What an optimal P, Q and G certificate looks like

Example 1: thionitrous acid with its N–O bond stretched to 1.40 Å, in cc-pVDZ

Thionitrous acid (HNOS, SMILES SN=O), with its N–O bond stretched from 1.20 to 1.40 Å. Its nuclei are fixed at these points, in Å:
S 0.132 −0.993 0
N −0.51 0.559 0
O 0.32 1.686 0
H −1.1 −1.52 0
We keep 18 electrons in 44 localized RHF/cc-pVDZ orbitals, and freeze 14 core electrons. Filled in Hartree–Fock: 1 = sp(S), 2 = pz(S), 3 = σ(S–N), 4 = σ(S–H), 5 = sp(N), 6 = σ(N–O), 7 = πz(N–O), 8 = s(O), 9 = p(O). Empty: 10 = σ*(S–N), 11 = σ*(S–H), 12 = σ*(N–O), 13 = πz*(N–O). Outer (empty, and beyond the valence shells): 14–22 = s, px, py, pz, dxy, dyz, dz², dxz, dx²−y² on S; 23–31 = s, px, py, pz, dxy, dyz, dz², dxz, dx²−y² on N; 32–40 = s, px, py, pz, dxy, dyz, dz², dxz, dx²−y² on O; 41–44 = s, px, py, pz on H.

H is the Hamiltonian in these orbitals, defined by its integrals rounded to doubles, and E₀ is its lowest singlet energy, in this finite basis and not the continuum. Energies are in millihartree, measured from the Hartree–Fock energy, rounded to −527.26005 hartree. Hartree–Fock means the solution that our iterations reach, which need not be the lowest. Bounds are proved, rounding errors included, and other numbers are only computed. The bounds are rounded outwards, and the windows between them come from the printed numbers. A solve can stop short of its optimum, usually by under 0.1 millihartree, so two solves of the same program can differ slightly.

A lower bound L comes from a semidefinite program that writes H − L as a sum of squares, plus terms that vanish at this electron number and spin. The P, Q and G conditions supply the squares O†O in which O is a sum of terms a_p a_q (P), of terms a†_p a†_q (Q), or of terms a†_p a_q and a constant (G).

An upper bound comes from a trial state, for which we try two or more choices of orbitals and starting point, suggested by a rough solve of a larger program that also has squares of cubic operators, and keep the most promising. Apart from the bound, we compute the state's second-order perturbation correction, from a random sample of its terms if there are too many to sum.

A selected-CI trial state of about 2 million determinants in localized orbitals gives E₀ ≤ −536.5, and second-order perturbation theory would lower its energy by 18.8. P, Q and G give E₀ ≥ −747.3, so the window between the bounds is 210.8 wide.

Each condition splits into blocks by the spin of O. Singlet P has the terms b(p,q) = (a_p↑ a_q↓ + a_q↑ a_p↓)/√2 and b(p,p) = a_p↑ a_p↓, and singlet Q has their adjoints. Singlet G has e(p,q) = (a†_p↑ a_q↑ + a†_p↓ a_q↓)/√2. For a triplet block we show one spin component, which carries the weight of all three. Every term of G has its Hartree–Fock mean subtracted. A block's weight is the sum of its squared coefficients, its rank counts its orthogonal squares that weigh over 1 millihartree, and its slack is the mean of its squares in the trial state. The slacks add up to the window, apart from rounding. A spin multiplet of squares counts once in the rank, and in full in the weight.
block | rank | weight | slack
singlet P | 616 | 50000 | 32.12
triplet P | 482 | 110000 | 22.60
singlet Q | 30 | 2100 | 11.60
triplet Q | 7 | 300 | 1.81
singlet G | 308 | 77000 | 106.15
triplet G | 187 | 36000 | 36.34

Let Z be a block's Gram matrix, so that its squares sum to Σ Z_AB A†B over its terms A and B. A term's weight is Z_AA. Completing the square on A splits off Z_AA O†O, with O = Σ_B (Z_AB/Z_AA) B. The bound is tight only if O nearly annihilates the ground state. If Hartree–Fock dominates that state, O is built mostly of terms that annihilate Hartree–Fock, and uses the other terms X to cancel what correlation leaves. If X is nearly orthogonal to the rest of those, its best coefficient is about −Σ_B c_B ⟨X†B⟩/⟨X†X⟩, where the c_B are the coefficients of the terms that annihilate Hartree–Fock. Below, means are in the trial state, in thousandths.

Singlet P. Here are some of its heaviest terms.
term | orbitals | weight
b(43,43) | outer py(H) | 500
b(40,40) | outer dx²−y²(O) | 500
b(42,42) | outer px(H) | 500
b(36,36) | outer dxy(O) | 490
b(37,37) | outer dyz(O) | 450
b(39,39) | outer dxz(O) | 420
b(38,38) | outer dz²(O) | 410
b(38,36) | outer dz²(O) and outer dxy(O) | 390

Complete the square on b(43,43). The largest term of O that doesn't annihilate Hartree–Fock is X = b(4,4), for σ(S–H), with ⟨X†X⟩ = 975. The largest that do are these.
term B | orbitals | coefficient | ⟨B†B⟩ | ⟨X†B⟩
b(43,43) | outer py(H) | 1.00 | 0.45 | −20
b(41,11) | outer s(H) and σ*(S–H) | 0.25 | 0.33 | −16
b(11,11) | σ*(S–H) | 0.23 | 8.9 | −80
b(42,42) | outer px(H) | 0.22 | 0.31 | −17
b(44,44) | outer pz(H) | 0.21 | 0.51 | −21
These suggest −(−1.00·20 − 0.25·16 − 0.23·80 − 0.22·17 − 0.21·21)/975 = 0.052 for the coefficient of X, and the certificate has 0.074.
With only the terms that annihilate Hartree–Fock, ⟨O†O⟩ would be 3.5. With all its terms it is 0.35.

Complete the square on b(38,36). The largest term of O that doesn't annihilate Hartree–Fock is X = b(9,9), for p(O), with ⟨X†X⟩ = 973. The largest that do are these.
term B | orbitals | coefficient | ⟨B†B⟩ | ⟨X†B⟩
b(38,36) | outer dz²(O) and outer dxy(O) | 1.00 | 0.19 | −11
b(39,37) | outer dxz(O) and outer dyz(O) | −0.82 | 0.15 | 10
b(36,8) | outer dxy(O) and s(O) | −0.17 | 1.2 | 0
b(34,33) | outer py(O) and outer px(O) | −0.13 | 0.96 | 27
b(38,12) | outer dz²(O) and σ*(N–O) | 0.09 | 0.22 | −6
b(33,12) | outer px(O) and σ*(N–O) | 0.07 | 1.0 | 1
b(12,12) | σ*(N–O) | −0.06 | 11.9 | −21
These suggest −(−1.00·11 − 0.82·10 − 0.13·27 − 0.09·6 + 0.07·1 + 0.06·21)/973 = 0.023 for the coefficient of X, and the certificate has 0.035.
With only the terms that annihilate Hartree–Fock, ⟨O†O⟩ would be 1.0. With all its terms it is 0.50.

Triplet P. Here are some of its heaviest terms.
term | orbitals | weight
a42↑ a4↑ | outer px(H) and σ(S–H) | 1800
a40↑ a9↑ | outer dx²−y²(O) and p(O) | 1600
a36↑ a9↑ | outer dxy(O) and p(O) | 1600
a44↑ a4↑ | outer pz(H) and σ(S–H) | 1500
a39↑ a9↑ | outer dxz(O) and p(O) | 1500
a43↑ a4↑ | outer py(H) and σ(S–H) | 1500
a40↑ a36↑ | outer dx²−y²(O) and outer dxy(O) | 1400
a38↑ a7↑ | outer dz²(O) and πz(N–O) | 1200

Complete the square on a42↑ a4↑. Its largest terms are these.
term B | orbitals | coefficient | ⟨B†B⟩
a42↑ a4↑ | outer px(H) and σ(S–H) | 1.00 | 0.18
a42↑ a11↑ | outer px(H) and σ*(S–H) | −0.18 | 0.042
a18↑ a4↑ | outer dxy(S) and σ(S–H) | −0.14 | 2.7
a42↑ a41↑ | outer px(H) and outer s(H) | −0.12 | under 0.001
a20↑ a4↑ | outer dz²(S) and σ(S–H) | 0.11 | 4.6
a22↑ a4↑ | outer dx²−y²(S) and σ(S–H) | −0.10 | 2.6
With only the terms that annihilate Hartree–Fock, ⟨O†O⟩ would be 0.04. With all its terms it is 0.04.

Complete the square on a43↑ a4↑. Its largest terms are these.
term B | orbitals | coefficient | ⟨B†B⟩
a43↑ a4↑ | outer py(H) and σ(S–H) | 1.00 | 0.15
a43↑ a11↑ | outer py(H) and σ*(S–H) | −0.24 | 0.032
a43↑ a1↑ | outer py(H) and sp(S) | −0.16 | 0.87
a43↑ a41↑ | outer py(H) and outer s(H) | −0.11 | 0.0023
a42↑ a4↑ | outer px(H) and σ(S–H) | 0.11 | 0.18
a22↑ a4↑ | outer dx²−y²(S) and σ(S–H) | −0.11 | 2.6
a43↑ a5↑ | outer py(H) and sp(N) | −0.07 | 0.93
With only the terms that annihilate Hartree–Fock, ⟨O†O⟩ would be 0.04. With all its terms it is 0.05.

Singlet Q. Here are some of its heaviest terms.
term | orbitals | weight
b(4,4)† | σ(S–H) | 190
b(8,8)† | s(O) | 190
b(6,6)† | σ(N–O) | 140
b(5,5)† | sp(N) | 140
b(1,1)† | sp(S) | 130
b(9,9)† | p(O) | 110
b(9,8)† | p(O) and s(O) | 110
b(7,7)† | πz(N–O) | 83

Complete the square on b(4,4)†. The largest term of O that doesn't annihilate Hartree–Fock is X = b(11,11)†, for σ*(S–H), with ⟨X†X⟩ = 980. The largest that do are these.
term B | orbitals | coefficient | ⟨B†B⟩ | ⟨X†B⟩
b(4,4)† | σ(S–H) | 1.00 | 11.3 | −80
b(4,1)† | σ(S–H) and sp(S) | 0.12 | 2.7 | 27
b(1,1)† | sp(S) | 0.11 | 9.3 | −29
b(2,2)† | pz(S) | 0.10 | 11.1 | −15
b(5,4)† | sp(N) and σ(S–H) | −0.06 | 0.54 | 8
b(11,1)† | σ*(S–H) and sp(S) | 0.06 | 16.9 | −6
b(21,2)† | outer dxz(S) and pz(S) | −0.05 | 29.0 | 0
These suggest −(−1.00·80 + 0.12·27 − 0.11·29 − 0.10·15 − 0.06·8 − 0.06·6)/980 = 0.084 for the coefficient of X, and the certificate has 0.112.
With only the terms that annihilate Hartree–Fock, ⟨O†O⟩ would be 13.0. With all its terms it is 4.9.

Triplet Q. Here are some of its heaviest terms.
term | orbitals | weight
a†12↑ a†6↑ | σ*(N–O) and σ(N–O) | 80
a†13↑ a†7↑ | πz*(N–O) and πz(N–O) | 72
a†9↑ a†7↑ | p(O) and πz(N–O) | 28
a†10↑ a†3↑ | σ*(S–N) and σ(S–N) | 20
a†13↑ a†5↑ | πz*(N–O) and sp(N) | 11
a†13↑ a†6↑ | πz*(N–O) and σ(N–O) | 11

Complete the square on a†12↑ a†6↑. The largest term of O that doesn't annihilate Hartree–Fock is X = a†35↑ a†13↑, for outer pz(O) and πz*(N–O), with ⟨X†X⟩ = 911. The largest that do are these.
term B | orbitals | coefficient | ⟨B†B⟩ | ⟨X†B⟩
a†12↑ a†6↑ | σ*(N–O) and σ(N–O) | 1.00 | 7.8 | 0
a†13↑ a†7↑ | πz*(N–O) and πz(N–O) | 0.78 | 11.7 | −22
a†10↑ a†3↑ | σ*(S–N) and σ(S–N) | −0.46 | 9.1 | 0
a†10↑ a†9↑ | σ*(S–N) and p(O) | −0.16 | 12.7 | 0
a†10↑ a†6↑ | σ*(S–N) and σ(N–O) | −0.16 | 27.9 | 0
These suggest −(−0.78·22)/911 = 0.019 for the coefficient of X, and the certificate has 0.018.
With only the terms that annihilate Hartree–Fock, ⟨O†O⟩ would be 13.4. With all its terms it is 13.0.

Singlet G. Here are some of its heaviest terms.
term | orbitals | weight
e(4,42) | outer px(H) → σ(S–H) | 930
e(9,40) | outer dx²−y²(O) → p(O) | 870
e(4,44) | outer pz(H) → σ(S–H) | 860
e(9,36) | outer dxy(O) → p(O) | 830
e(8,32) | outer s(O) → s(O) | 810
e(9,39) | outer dxz(O) → p(O) | 780
e(7,38) | outer dz²(O) → πz(N–O) | 670
e(6,12) | σ*(N–O) → σ(N–O) | 620

Complete the square on e(4,42). The largest term of O that doesn't annihilate Hartree–Fock is X = e(42,4), for σ(S–H) → outer px(H), with ⟨X†X⟩ = 982. The largest that do are these.
term B | orbitals | coefficient | ⟨B†B⟩ | ⟨X†B⟩
e(4,42) | outer px(H) → σ(S–H) | 1.00 | 0.85 | −17
e(41,42) | outer px(H) → outer s(H) | −0.18 | 0.96 | 0
e(42,42) | outer px(H) | 0.17 | 1.2 | −4
e(2,44) | outer pz(H) → pz(S) | 0.16 | 0.63 | −4
e(4,4) | σ(S–H) | 0.15 | 29.5 | 4
e(4,41) | outer s(H) → σ(S–H) | −0.13 | 0.91 | 9
These suggest −(−1.00·17 − 0.17·4 − 0.16·4 + 0.15·4 − 0.13·9)/982 = 0.019 for the coefficient of X, and the certificate has 0.026.
With only the terms that annihilate Hartree–Fock, ⟨O†O⟩ would be 1.8. With all its terms it is 0.50.

Complete the square on e(9,36). The largest term of O that doesn't annihilate Hartree–Fock is X = e(36,9), for p(O) → outer dxy(O), with ⟨X†X⟩ = 984. The largest that do are these.
term B | orbitals | coefficient | ⟨B†B⟩ | ⟨X†B⟩
e(9,36) | outer dxy(O) → p(O) | 1.00 | 1.3 | −16
e(6,40) | outer dx²−y²(O) → σ(N–O) | 0.65 | 0.84 | −16
e(7,37) | outer dyz(O) → πz(N–O) | 0.51 | 1.1 | −12
e(8,40) | outer dx²−y²(O) → s(O) | −0.41 | 0.32 | 9
e(7,39) | outer dxz(O) → πz(N–O) | −0.38 | 1.0 | 8
e(9,38) | outer dz²(O) → p(O) | 0.33 | 0.51 | −8
e(8,9) | p(O) → s(O) | −0.33 | 12.0 | −2
These suggest −(−1.00·16 − 0.65·16 − 0.51·12 − 0.41·9 − 0.38·8 − 0.33·8 + 0.33·2)/984 = 0.042 for the coefficient of X, and the certificate has 0.067.
With only the terms that annihilate Hartree–Fock, ⟨O†O⟩ would be 9.7. With all its terms it is 2.5.

Triplet G. Here are some of its heaviest terms.
term | orbitals | weight
a†4↓ a42↑ | outer px(H) → σ(S–H) | 1000
a†4↓ a44↑ | outer pz(H) → σ(S–H) | 730
a†4↓ a43↑ | outer py(H) → σ(S–H) | 710
a†9↓ a40↑ | outer dx²−y²(O) → p(O) | 590
a†9↓ a36↑ | outer dxy(O) → p(O) | 570
a†9↓ a39↑ | outer dxz(O) → p(O) | 530
a†7↓ a38↑ | outer dz²(O) → πz(N–O) | 500
a†8↓ a38↑ | outer dz²(O) → s(O) | 410

Complete the square on a†4↓ a42↑. The largest term of O that doesn't annihilate Hartree–Fock is X = a†42↓ a4↑, for σ(S–H) → outer px(H), with ⟨X†X⟩ = 981. The largest that do are these.
term B | orbitals | coefficient | ⟨B†B⟩ | ⟨X†B⟩
a†4↓ a42↑ | outer px(H) → σ(S–H) | 1.00 | 0.53 | 17
a†4↓ a43↑ | outer py(H) → σ(S–H) | 0.15 | 0.70 | −1
a†4↓ a18↑ | outer dxy(S) → σ(S–H) | −0.13 | 0.51 | 7
a†2↓ a44↑ | outer pz(H) → pz(S) | 0.12 | 0.12 | 0
a†4↓ a20↑ | outer dz²(S) → σ(S–H) | 0.10 | 0.46 | −4
a†4↓ a22↑ | outer dx²−y²(S) → σ(S–H) | −0.08 | 0.57 | 1
a†5↓ a42↑ | outer px(H) → sp(N) | −0.06 | 0.018 | −1
These suggest −(1.00·17 − 0.15·1 − 0.13·7 − 0.10·4 − 0.08·1 + 0.06·1)/981 = −0.016 for the coefficient of X, and the certificate has −0.019.
With only the terms that annihilate Hartree–Fock, ⟨O†O⟩ would be 0.41. With all its terms it is 0.08.

Complete the square on a†9↓ a39↑. The largest term of O that doesn't annihilate Hartree–Fock is X = a†13↓ a8↑, for s(O) → πz*(N–O), with ⟨X†X⟩ = 906. The largest that do are these.
term B | orbitals | coefficient | ⟨B†B⟩ | ⟨X†B⟩
a†9↓ a39↑ | outer dxz(O) → p(O) | 1.00 | 0.44 | −7
a†7↓ a38↑ | outer dz²(O) → πz(N–O) | 0.81 | 0.32 | −8
a†9↓ a37↑ | outer dyz(O) → p(O) | −0.46 | 0.29 | 4
a†6↓ a37↑ | outer dyz(O) → σ(N–O) | −0.44 | 0.18 | 3
a†13↓ a38↑ | outer dz²(O) → πz*(N–O) | −0.28 | 1.1 | −1
These suggest −(−1.00·7 − 0.81·8 − 0.46·4 − 0.44·3 + 0.28·1)/906 = 0.018 for the coefficient of X, and the certificate has 0.058.
With only the terms that annihilate Hartree–Fock, ⟨O†O⟩ would be 2.2. With all its terms it is 2.2.

Example 2: aminoborane with its N–H5 and N–H6 bonds stretched to 1.40 Å, in cc-pVDZ

The definitions and methods carry over from above, with every symbol now referring to this example.

Aminoborane (BH₄N, SMILES BN), with its N–H5 and N–H6 bonds stretched from 1.01 to 1.40 Å. Its nuclei are fixed at these points, in Å:
B 0 0 0.801
N 0 0 −0.576
H3 0 −1.025 1.368
H4 0 1.025 1.368
H5 0 1.163 −1.355
H6 0 −1.163 −1.355
We keep 12 electrons in 46 localized RHF/cc-pVDZ orbitals, and freeze 4 core electrons. Filled in Hartree–Fock: 1 = σ(B–N), 2 = πx(B–N), 3 = σ(B–H3), 4 = σ(B–H4), 5 = σ(N–H5), 6 = σ(N–H6). Empty: 7 = σ*(B–N), 8 = πx*(B–N), 9 = σ*(B–H3), 10 = σ*(B–H4), 11 = σ*(N–H5), 12 = σ*(N–H6). Outer (empty, and beyond the valence shells): 13–21 = s, px, py, pz, dxy, dyz, dz², dxz, dx²−y² on B; 22–30 = s, px, py, pz, dxy, dyz, dz², dxz, dx²−y² on N; 31–34 = s, px, py, pz on H3; 35–38 = s, px, py, pz on H4; 39–42 = s, px, py, pz on H5; 43–46 = s, px, py, pz on H6.

Energies are in millihartree, measured from the Hartree–Fock energy, rounded to −81.35052 hartree.

A selected-CI trial state of about 500,000 determinants in localized orbitals gives E₀ ≤ −320.1, and second-order perturbation theory would lower its energy by 9.1. P, Q and G give E₀ ≥ −404.5, so the window between the bounds is 84.4 wide.

block | rank | weight | slack
singlet P | 820 | 87000 | 14.03
triplet P | 701 | 180000 | 12.47
singlet Q | 12 | 870 | 3.45
triplet Q | 0 | under 1 | 0.00
singlet G | 238 | 70000 | 40.96
triplet G | 151 | 38000 | 13.47

Singlet P. Here are some of its heaviest terms.
term | orbitals | weight
b(32,32) | outer px(H3) | 590
b(33,33) | outer py(H3) | 560
b(37,37) | outer py(H4) | 560
b(46,46) | outer pz(H6) | 550
b(44,44) | outer px(H6) | 550
b(41,41) | outer py(H5) | 540
b(38,38) | outer pz(H4) | 540
b(42,40) | outer pz(H5) and outer px(H5) | 480

Complete the square on b(32,32). The largest term of O that doesn't annihilate Hartree–Fock is X = b(3,3), for σ(B–H3), with ⟨X†X⟩ = 977. The largest that do are these.
term B | orbitals | coefficient | ⟨B†B⟩ | ⟨X†B⟩
b(32,32) | outer px(H3) | 1.00 | 0.62 | −24
b(34,34) | outer pz(H3) | 0.25 | 0.49 | −22
b(31,9) | outer s(H3) and σ*(B–H3) | 0.23 | 0.053 | −6
b(9,9) | σ*(B–H3) | 0.22 | 5.4 | −71
b(31,3) | outer s(H3) and σ(B–H3) | −0.22 | 0.60 | 0
These suggest −(−1.00·24 − 0.25·22 − 0.23·6 − 0.22·71)/977 = 0.048 for the coefficient of X, and the certificate has 0.072.
With only the terms that annihilate Hartree–Fock, ⟨O†O⟩ would be 4.1. With all its terms it is 0.12.

Complete the square on b(46,46). The largest term of O that doesn't annihilate Hartree–Fock is X = b(6,6), for σ(N–H6), with ⟨X†X⟩ = 953. The largest that do are these.
term B | orbitals | coefficient | ⟨B†B⟩ | ⟨X†B⟩
b(46,46) | outer pz(H6) | 1.00 | 0.21 | −13
b(43,12) | outer s(H6) and σ*(N–H6) | 0.27 | 0.15 | −10
b(43,6) | outer s(H6) and σ(N–H6) | −0.21 | 0.70 | −7
b(12,12) | σ*(N–H6) | 0.20 | 23.3 | −143
b(43,43) | outer s(H6) | 0.19 | 0.28 | −15
b(45,45) | outer py(H6) | 0.15 | 0.19 | −13
b(12,6) | σ*(N–H6) and σ(N–H6) | −0.15 | 11.4 | −2
b(46,12) | outer pz(H6) and σ*(N–H6) | 0.15 | 0.048 | 1
These suggest −(−1.00·13 − 0.27·10 + 0.21·7 − 0.20·143 − 0.19·15 − 0.15·13 + 0.15·2 + 0.15·1)/953 = 0.050 for the coefficient of X, and the certificate has 0.058.
With only the terms that annihilate Hartree–Fock, ⟨O†O⟩ would be 2.6. With all its terms it is 0.11.

Triplet P. Here are some of its heaviest terms.
term | orbitals | weight
a37↑ a4↑ | outer py(H4) and σ(B–H4) | 2700
a33↑ a3↑ | outer py(H3) and σ(B–H3) | 2700
a34↑ a3↑ | outer pz(H3) and σ(B–H3) | 2400
a36↑ a4↑ | outer px(H4) and σ(B–H4) | 2100
a41↑ a5↑ | outer py(H5) and σ(N–H5) | 1900
a44↑ a6↑ | outer px(H6) and σ(N–H6) | 1900
a46↑ a6↑ | outer pz(H6) and σ(N–H6) | 1800
a29↑ a2↑ | outer dxz(N) and πx(B–N) | 1200

Complete the square on a37↑ a4↑. Its largest terms are these.
term B | orbitals | coefficient | ⟨B†B⟩
a37↑ a4↑ | outer py(H4) and σ(B–H4) | 1.00 | 0.044
a37↑ a10↑ | outer py(H4) and σ*(B–H4) | −0.17 | 0.015
a37↑ a35↑ | outer py(H4) and outer s(H4) | −0.14 | under 0.001
a18↑ a4↑ | outer dyz(B) and σ(B–H4) | 0.10 | 0.73
a38↑ a4↑ | outer pz(H4) and σ(B–H4) | 0.10 | 0.049
With only the terms that annihilate Hartree–Fock, ⟨O†O⟩ would be 0.01. With all its terms it is 0.01.

Complete the square on a29↑ a2↑. Its largest terms are these.
term B | orbitals | coefficient | ⟨B†B⟩
a29↑ a2↑ | outer dxz(N) and πx(B–N) | 1.00 | 0.85
a30↑ a1↑ | outer dx²−y²(N) and σ(B–N) | 0.34 | 1.7
a30↑ a6↑ | outer dx²−y²(N) and σ(N–H6) | −0.26 | 1.4
a30↑ a5↑ | outer dx²−y²(N) and σ(N–H5) | −0.26 | 1.4
a28↑ a6↑ | outer dz²(N) and σ(N–H6) | 0.20 | 1.4
With only the terms that annihilate Hartree–Fock, ⟨O†O⟩ would be 0.35. With all its terms it is 0.35.

Singlet Q. Here are some of its heaviest terms.
term | orbitals | weight
b(1,1)† | σ(B–N) | 150
b(3,3)† | σ(B–H3) | 140
b(2,1)† | πx(B–N) and σ(B–N) | 78
b(2,2)† | πx(B–N) | 74
b(5,1)† | σ(N–H5) and σ(B–N) | 24
b(5,2)† | σ(N–H5) and πx(B–N) | 15

Complete the square on b(1,1)†. The largest term of O that doesn't annihilate Hartree–Fock is X = b(7,7)†, for σ*(B–N), with ⟨X†X⟩ = 982. The largest that do are these.
term B | orbitals | coefficient | ⟨B†B⟩ | ⟨X†B⟩
b(1,1)† | σ(B–N) | 1.00 | 4.8 | −40
b(2,2)† | πx(B–N) | 0.27 | 13.7 | −15
b(6,1)† | σ(N–H6) and σ(B–N) | −0.20 | 2.7 | 12
b(5,1)† | σ(N–H5) and σ(B–N) | −0.20 | 2.7 | 12
b(5,5)† | σ(N–H5) | 0.15 | 25.2 | −6
These suggest −(−1.00·40 − 0.27·15 − 0.20·12 − 0.20·12 − 0.15·6)/982 = 0.051 for the coefficient of X, and the certificate has 0.068.
With only the terms that annihilate Hartree–Fock, ⟨O†O⟩ would be 13.0. With all its terms it is 5.4.

Singlet G. Here are some of its heaviest terms.
term | orbitals | weight
e(4,37) | outer py(H4) → σ(B–H4) | 1200
e(4,38) | outer pz(H4) → σ(B–H4) | 1100
e(4,36) | outer px(H4) → σ(B–H4) | 1000
e(6,44) | outer px(H6) → σ(N–H6) | 930
e(6,45) | outer py(H6) → σ(N–H6) | 890
e(6,46) | outer pz(H6) → σ(N–H6) | 880
e(2,29) | outer dxz(N) → πx(B–N) | 650
e(2,26) | outer dxy(N) → πx(B–N) | 650

Complete the square on e(4,37). The largest term of O that doesn't annihilate Hartree–Fock is X = e(37,4), for σ(B–H4) → outer py(H4), with ⟨X†X⟩ = 982. The largest that do are these.
term B | orbitals | coefficient | ⟨B†B⟩ | ⟨X†B⟩
e(4,37) | outer py(H4) → σ(B–H4) | 1.00 | 0.92 | −19
e(35,37) | outer py(H4) → outer s(H4) | −0.21 | 1.0 | 0
e(10,37) | outer py(H4) → σ*(B–H4) | −0.15 | 0.90 | 0
e(4,35) | outer s(H4) → σ(B–H4) | 0.15 | 1.7 | −12
e(37,37) | outer py(H4) | −0.12 | 1.3 | 3
e(37,35) | outer s(H4) → outer py(H4) | 0.11 | 1.6 | 0
These suggest −(−1.00·19 − 0.15·12 − 0.12·3)/982 = 0.022 for the coefficient of X, and the certificate has 0.023.
With only the terms that annihilate Hartree–Fock, ⟨O†O⟩ would be 1.2. With all its terms it is 0.13.

Complete the square on e(2,26). The largest term of O that doesn't annihilate Hartree–Fock is X = e(26,2), for πx(B–N) → outer dxy(N), with ⟨X†X⟩ = 968. The largest that do are these.
term B | orbitals | coefficient | ⟨B†B⟩ | ⟨X†B⟩
e(2,26) | outer dxy(N) → πx(B–N) | 1.00 | 2.0 | −16
e(5,30) | outer dx²−y²(N) → σ(N–H5) | −0.51 | 0.76 | 14
e(6,30) | outer dx²−y²(N) → σ(N–H6) | 0.51 | 0.76 | −14
e(1,27) | outer dyz(N) → σ(B–N) | 0.37 | 0.77 | −10
e(5,27) | outer dyz(N) → σ(N–H5) | −0.30 | 1.1 | 9
e(6,27) | outer dyz(N) → σ(N–H6) | −0.30 | 1.1 | 9
e(1,11) | σ*(N–H5) → σ(B–N) | 0.21 | 2.5 | −16
e(1,12) | σ*(N–H6) → σ(B–N) | −0.21 | 2.5 | 16
These suggest −(−1.00·16 − 0.51·14 − 0.51·14 − 0.37·10 − 0.30·9 − 0.30·9 − 0.21·16 − 0.21·16)/968 = 0.048 for the coefficient of X, and the certificate has 0.065.
With only the terms that annihilate Hartree–Fock, ⟨O†O⟩ would be 13.6. With all its terms it is 2.4.

Triplet G. Here are some of its heaviest terms.
term | orbitals | weight
a†4↓ a37↑ | outer py(H4) → σ(B–H4) | 1100
a†3↓ a33↑ | outer py(H3) → σ(B–H3) | 1100
a†5↓ a41↑ | outer py(H5) → σ(N–H5) | 1000
a†5↓ a42↑ | outer pz(H5) → σ(N–H5) | 810
a†4↓ a36↑ | outer px(H4) → σ(B–H4) | 800
a†6↓ a44↑ | outer px(H6) → σ(N–H6) | 750
a†2↓ a29↑ | outer dxz(N) → πx(B–N) | 430
a†2↓ a30↑ | outer dx²−y²(N) → πx(B–N) | 410

Complete the square on a†4↓ a37↑. The largest term of O that doesn't annihilate Hartree–Fock is X = a†37↓ a4↑, for σ(B–H4) → outer py(H4), with ⟨X†X⟩ = 982. The largest that do are these.
term B | orbitals | coefficient | ⟨B†B⟩ | ⟨X†B⟩
a†4↓ a37↑ | outer py(H4) → σ(B–H4) | 1.00 | 0.76 | 19
a†4↓ a38↑ | outer pz(H4) → σ(B–H4) | 0.10 | 0.85 | −2
a†4↓ a18↑ | outer dyz(B) → σ(B–H4) | 0.09 | 0.27 | −6
a†3↓ a18↑ | outer dyz(B) → σ(B–H3) | −0.09 | 0.27 | 0
a†4↓ a21↑ | outer dx²−y²(B) → σ(B–H4) | −0.07 | 0.26 | 1
a†3↓ a38↑ | outer pz(H4) → σ(B–H3) | −0.05 | 0.024 | 0
These suggest −(1.00·19 − 0.10·2 − 0.09·6 − 0.07·1)/982 = −0.019 for the coefficient of X, and the certificate has −0.019.
With only the terms that annihilate Hartree–Fock, ⟨O†O⟩ would be 0.61. With all its terms it is 0.03.

Complete the square on a†5↓ a42↑. The largest term of O that doesn't annihilate Hartree–Fock is X = a†42↓ a5↑, for σ(N–H5) → outer pz(H5), with ⟨X†X⟩ = 964. The largest that do are these.
term B | orbitals | coefficient | ⟨B†B⟩ | ⟨X†B⟩
a†5↓ a42↑ | outer pz(H5) → σ(N–H5) | 1.00 | 0.34 | 13
a†11↓ a42↑ | outer pz(H5) → σ*(N–H5) | 0.21 | 0.46 | 0
a†5↓ a41↑ | outer py(H5) → σ(N–H5) | −0.18 | 0.35 | 1
a†6↓ a42↑ | outer pz(H5) → σ(N–H6) | −0.13 | 0.036 | −2
a†2↓ a40↑ | outer px(H5) → πx(B–N) | 0.12 | 0.053 | 0
a†1↓ a42↑ | outer pz(H5) → σ(B–N) | 0.09 | 0.026 | 0
a†1↓ a24↑ | outer py(N) → σ(B–N) | 0.07 | 0.19 | 0
These suggest −(1.00·13 − 0.18·1 + 0.13·2)/964 = −0.014 for the coefficient of X, and the certificate has −0.016.
With only the terms that annihilate Hartree–Fock, ⟨O†O⟩ would be 0.34. With all its terms it is 0.08.